Quantum free energy of a double well coupled to two oscillators at T = 1/2

With ħ and Boltzmann's constant 1, H = (p_x² + p_y² + p_z²)/2 + V on the whole of space, and V = −x² + (1/2)(−(1/2)x + y)² + 2(−(1/2)x + z)² + (1/4)x⁴. Bound F = −T ln Z, where Z = tr e^(−H/T).

Bounds are rounded outwards (lower ones down, upper ones up), and the gaps between them come from the printed numbers, unless stated otherwise.

Expanded, V = (1/4)x⁴ − (3/8)x² − (1/2)xy − 2xz + (1/2)y² + 2z².

Take a Gaussian state centred at 0 with covariances [13/15, 2/5, 2/5; 2/5, 13/15, 1/5; 2/5, 1/5, 7/15] in position and [35/44, −1/11, −3/11; −1/11, 29/44, 0; −3/11, 0, 45/44] in momentum. By Wick, ⟨x⁴⟩ = 169/75, ⟨x²⟩ = 13/15, ⟨xy⟩ = 2/5, ⟨xz⟩ = 2/5, ⟨y²⟩ = 13/15 and ⟨z²⟩ = 7/15, so ⟨H⟩ = 109/88 + 169/300 − 13/40 − 1/5 − 4/5 + 13/30 + 14/15 = 507/275. The covariances' product has eigenvalues (n + ½)² = 0.26084, 0.37832, 0.80781, and those Bose occupations give the entropy S = Σ[(n + 1)ln(n + 1) − n ln n] ≈ 1.2657. Any state has ⟨H⟩ − TS ≥ F (Gibbs–Bogoliubov), so F ≤ 1.2108.

Oscillator states |n,m,l⟩ of frequencies 11/6, 1 and 2 about (1, 1/2, 1/2) have ⟨H⟩ = (27/242)n² + (596/363)n + m + 2l + 2281/1452, whose lowest values are 1.571, 2.571, 3.324, 3.571, 3.571, 4.324, 4.571. By Peierls's inequality their Boltzmann factors sum to at most Z, so all those with n, m, l ≤ 9 together give F ≤ 1.4740.

From below, V = (3/4)x² − (1/2)xy − 2xz + (1/2)y² + 2z² − 81/64 + P with P = (1/4)(x² − 9/4)² ≥ 0. Dropping P lowers every level, and leaves a harmonic well with floor −81/64, Hessian [3/2, −1/2, −2; −1/2, 1, 0; −2, 0, 4] and ω² = 0.16044, 1.21667, 5.12289. The floor plus Σ T ln(2 sinh(ω/2T)), about −1.26563 − 0.09759 + 0.49317 + 1.12625, gives F ≥ 0.2562.

Another split, picked for its gap in a larger basis, is V = (17/8)x² − (1/2)xy − 2xz + (1/2)y² + 2z² − 25/4 + P with P = (1/4)(x² − 5)². Now keep P, and let Π project on the harmonic well's states of few quanta. The levels of ΠHΠ bound F from above. Replacing P by the smaller PΠ(ΠPΠ)⁻¹ΠP (Bazley–Fox) bounds it from below, and changes only finitely many harmonic levels, so the rest sum exactly. Gaps are relative to the estimated mean energy above V's minimum, Δ ≈ 2.68.
quanta | states | F ≥ | F ≤ | gap/Δ | time
1 | 4 | −2.219 | 1.606 | 143% | <0.01 s
2 | 10 | −1.308 | 1.304 | 97% | 0.01 s
3 | 20 | −0.415 | 1.133 | 58% | 0.02 s
4 | 35 | 0.363 | 1.035 | 25% | 0.03 s
6 | 84 | 0.945 | 0.982 | 1.4% | 0.1 s
8 | 165 | 0.9743 | 0.9767 | 0.090% | 0.4 s
11 | 364 | 0.975373 | 0.975460 | 0.0032% | 2 s
14 | 680 | 0.9753910 | 0.9753957 | 0.00018% | 7 s
With 84 states the first levels lie in [1.329, 1.332], [1.566, 1.571], [2.304, 2.312], [2.39, 2.41], [2.75, 2.82], [2.80, 3.15], [2.99, 3.47]. With the first split, 84 states would leave an unrounded gap of 5.1% of Δ. That split's harmonic bound beats the first row's lower bound.

These are the bounds on F over a range of temperatures, with each simple method's parameters chosen anew.
T | harmonic: F ≥ | 680 states | Gaussian: F ≤ | Peierls: F ≤
1 | −0.944 | [−0.053, −0.052] | 0.246 | 0.722
1/2 | 0.256 | [0.975, 0.976] | 1.211 | 1.474
1/4 | 0.591 | [1.241, 1.242] | 1.429 | 1.559
1/8 | 0.684 | [1.312, 1.313] | 1.466 | 1.564